Stability against breakup of charges (+2, −1, −1, −1, +2) of masses (∞, 10, 3, 2, 1) in a plane

Five point charges move in a continuous plane, with H = Σ pᵢ²/2mᵢ + Σᵢ<ⱼ qᵢqⱼ/rᵢⱼ and ħ = 1. Particles 1 to 5 have charges +2, −1, −1, −1, +2 and masses ∞, 10, 3, 2, 1. E is the bottom of the spectrum. Labels such as 12 name groups of particles. Is there a bound state, and by how much?

All bounds are rounded outwards (lower ones down, upper ones up), with T and the required −V rounded up. Percentages come from the printed numbers and, except the first trial function's, are rounded down.

By the HVZ theorem the continuum starts at the lowest breakup into two fragments. A trial energy proves binding only against lower bounds on those. A fragment with no attraction counts as 0, and a pair with attraction −g/r and ν = 1/mᵢ + 1/mⱼ has −2g²/ν. Triples are bounded below by a verified local energy (Barta) or by their pairs, and quadruples by a splitting into triples. Upper bounds come from Gaussians or from their own breakups. Rounded outwards:
12: g = 2, ν = 0.1, energy −80
13: g = 2, ν = 1/3, energy −24
14: g = 2, ν = 0.5, energy −16
25: g = 2, ν = 1.1, energy [−7.273, −7.272]
35: g = 2, ν = 4/3, energy −6
45: g = 2, ν = 1.5, energy [−5.334, −5.333]
123: [−87.362, −87.080], at least 8.8% below its pair 12
124: [−84.591, −84.377], at least 5.4% below its pair 12
125: [−80.118, −80.000], not shown to be below its pair 12
134: [−30.665, −30.326], at least 26% below its pair 13
135: [−24.043, −24.000], not shown to be below its pair 13
145: [−16.026, −16.000], not shown to be below its pair 14
235: [−10.856, −10.797], at least 48% below its pair 25
245: [−10.210, −10.143], at least 39% below its pair 25
345: [−8.904, −8.865], at least 47% below its pair 35
1234: [−88.005, −87.114]
1235: [−88.282, −87.084]
1245: [−86.197, −85.333]
1345: [−31.754, −30.365]
2345: [−12.523, −11.116]

The breakups are:
fragments | their charges | energy
123 + 45 | 0, +1 | [−92.696, −92.413]
124 + 35 | 0, +1 | [−90.591, −90.377]
345 + 12 | 0, +1 | [−88.904, −88.865]
1234 + 5 | −1, +2 | [−88.005, −87.114]
1235 + 4 | +2, −1 | [−88.282, −87.084]
1245 + 3 | +2, −1 | [−86.197, −85.333]
125 + 34 | +3, −2 | [−80.118, −80.000]
134 + 25 | 0, +1 | [−37.938, −37.598]
245 + 13 | 0, +1 | [−34.210, −34.143]
1345 + 2 | +2, −1 | [−31.754, −30.365]
235 + 14 | 0, +1 | [−26.856, −26.797]
135 + 24 | +3, −2 | [−24.043, −24.000]
145 + 23 | +3, −2 | [−16.026, −16.000]
2345 + 1 | −1, +2 | [−12.523, −11.116]
234 + 15 | −3, +4 | 0
The lowest is 123 + 45.

A first trial function is exp(−Σ aᵢⱼrᵢⱼ²), with a₁₂ = 630, a₁₃ = 15, a₁₄ = 0.17, a₂₅ = 0.035, a₃₅ = 0.024, a₄₅ = 2.7 and the rest zero. Its kinetic energy is Σaν ≈ (630 × 0.1 + 15 × 1/3 + 0.17 × 0.5 + 0.035 × 1.1 + 0.024 × 4/3 + 2.7 × 1.5) ≈ 72.2. Each ⟨1/r⟩ is √(2π/Ω), where Ω is the pair's resistance in a network of conductances aᵢⱼ: Ω₁₂ = 0.001587, Ω₁₃ = 0.06657, Ω₁₄ = 4.392, Ω₁₅ = 4.569, Ω₂₃ = 0.06816, Ω₂₄ = 4.393, Ω₂₅ = 4.570, Ω₃₄ = 4.445, Ω₃₅ = 4.620, Ω₄₅ = 0.3645. The potential energy is −2 × 62.92 − 2 × 9.715 − 2 × 1.196 + 4 × 1.173 + 9.601 + 1.196 − 2 × 1.173 + 1.189 − 2 × 1.166 − 2 × 4.152 ≈ −144.0. The total, about −71.8, is 23% short of −92.696.

Sums of such Gaussians, with every aᵢⱼ locally optimized as a random search adds terms, under a growing cap on their widths, give in ball arithmetic the upper bounds U. Margins are relative, and rounded down.
Gaussians | U | margin below −92.696 | below −92.413 (no proof) | seconds
1 | −71.8 | −22.6% | −22.4% | 0.09
4 | −89.1 | −3.88% | −3.59% | 0.4
12 | −91.6 | −1.19% | −0.880% | 1.3
35 | −92.341 | −0.383% | −0.0780% | 2.8
100 | −92.702 | 0.00647% | 0.312% | 7.1
300 | −92.824 | 0.138% | 0.444% | 33

U first passes −92.696 with 100 Gaussians. The system is bound, by at least 0.128. A separate splitting of H into triples gives E ≥ −98.10, so the binding energy is at most 5.69.

In the last trial state (⟨1/r⟩ is rounded so as to raise the energy, and ⟨r⟩ is uncertified):
pairs | qᵢqⱼ | ⟨1/r⟩ | ⟨r⟩ | ⟨r⟩ of the pair alone
12 | −2 | 79.092 | 0.0255 | 0.0250
13 | −2 | 12.655 | 0.177 | 0.0833
14 | −2 | 4.6784 | 0.480 | 0.125
15 | +4 | 2.8688 | 0.564 | –
23 | +1 | 11.260 | 0.181 | –
24 | +1 | 4.4824 | 0.481 | –
25 | −2 | 2.9017 | 0.564 | 0.275
34 | +1 | 3.3508 | 0.520 | –
35 | −2 | 3.6697 | 0.548 | 0.333
45 | −2 | 5.1096 | 0.384 | 0.375
Its potential energy is thus V ≤ −185.64, and its kinetic energy is found to be T ≤ 783.17/m₂ + 22.331/m₃ + 5.6688/m₄ + 4.2293/m₅. For other masses the same state, best dilated, gives E ≤ −V²/(4T). That proves binding if it's below each breakup whose fragments don't have opposite charges, since a 1/r tail binds any that do. For a fragment of three or more, lighter particles keep the lower bound, and ones f times as heavy at worst multiply it by f. For example:
change | T | E ≤ | those breakups ≥ | verdict
m₂ × 0.8 | 112.41 | −76.64 | −92.70 (123 + 45) | undecided
m₂ × 1.25 | 77.161 | −111.65 | −114.54 (123 + 45) | undecided
m₃ × 0.8 | 94.686 | −90.99 | −92.70 (123 + 45) | undecided
m₃ × 1.25 | 91.336 | −94.32 | −114.54 (123 + 45) | undecided
m₄ × 0.8 | 93.533 | −92.11 | −92.29 (123 + 45) | undecided
m₄ × 1.25 | 92.258 | −93.38 | −111.74 (124 + 35) | undecided
m₅ × 0.8 | 93.882 | −91.77 | −91.94 (123 + 45) | undecided
m₅ × 1.25 | 91.979 | −93.66 | −93.52 (123 + 45) | bound
At the original masses it's enough that −V ≥ 185.53 > √(4 × 92.825 × 92.696). The repulsions add up to at most 30.57 and can only raise thresholds, so they could all be 0.35% stronger.